Zero-energy scattering off a soft barrier

In three dimensions H = −∇² + V (ħ²/2m = 1), with V = 20 − 40r² + 20r⁴ for r < 1 and V = 0 beyond. The regular zero-energy solution with ℓ = 0 has the radial part 1 − a/r outside. Enclose a.

Bounds are rounded outwards (lower ones down, upper ones up). Gaps and percentages come from the rounded numbers as printed.

Write that part as f. Then f + Kf = 1, where K takes each rⁿ in Vf to (n + 3 − rⁿ⁺²)/((n + 2)(n + 3)). K is positive for the product (f, g) = ∫Vfg r²dr, and a = (1, (1 + K)⁻¹1). The Born terms are mₖ = (1, Kᵏ1).

m₀ = (1, 1) = 20/3 − 8 + 20/7 = 32/21. As K ≥ 0, a ≤ 32/21 < 1.5239.

K1 = 10/3 − 10r²/3 + 2r⁴ − 10r⁶/21, so m₁ = (1, K1) = 200/9 − 40 + 240/7 − 3280/189 + 1240/231 − 200/273 = 102400/27027. Schwinger's a ≥ 2(1, g) − (g, (1 + K)g) with constant g gives a ≥ m₀²/(m₀ + m₁) = (32/21)²/(20512/3861) = 13728/31409 > 0.4370.

m₂ = (K1, K1) = 2000/27 − 1600/9 + 1600/7 − 36800/189 + 81440/693 − 13760/273 + 6592/441 − 20800/7497 + 2000/8379 = 21921792/2263261. The same step on m₀ − a = (1, K(1 + K)⁻¹1) gives a ≤ m₀ − m₁²/(m₁ + m₂) = 32/21 − (102400/27027)²/(823414784/61108047) < 0.4585.

So 0.4370 ≤ a ≤ 0.4585, a gap of 4.7% of a itself. Numerically (uncertified) a ≈ 0.45387. On the same scale the lower bound misses it by 3.7%, and the upper bounds 1.5239 and 0.4585 by 236% and 1.0%. The partial sums of the Born series Σ(−1)ᵏmₖ are 1.52, −2.26 and 7.42, and it diverges, since its terms have begun to grow.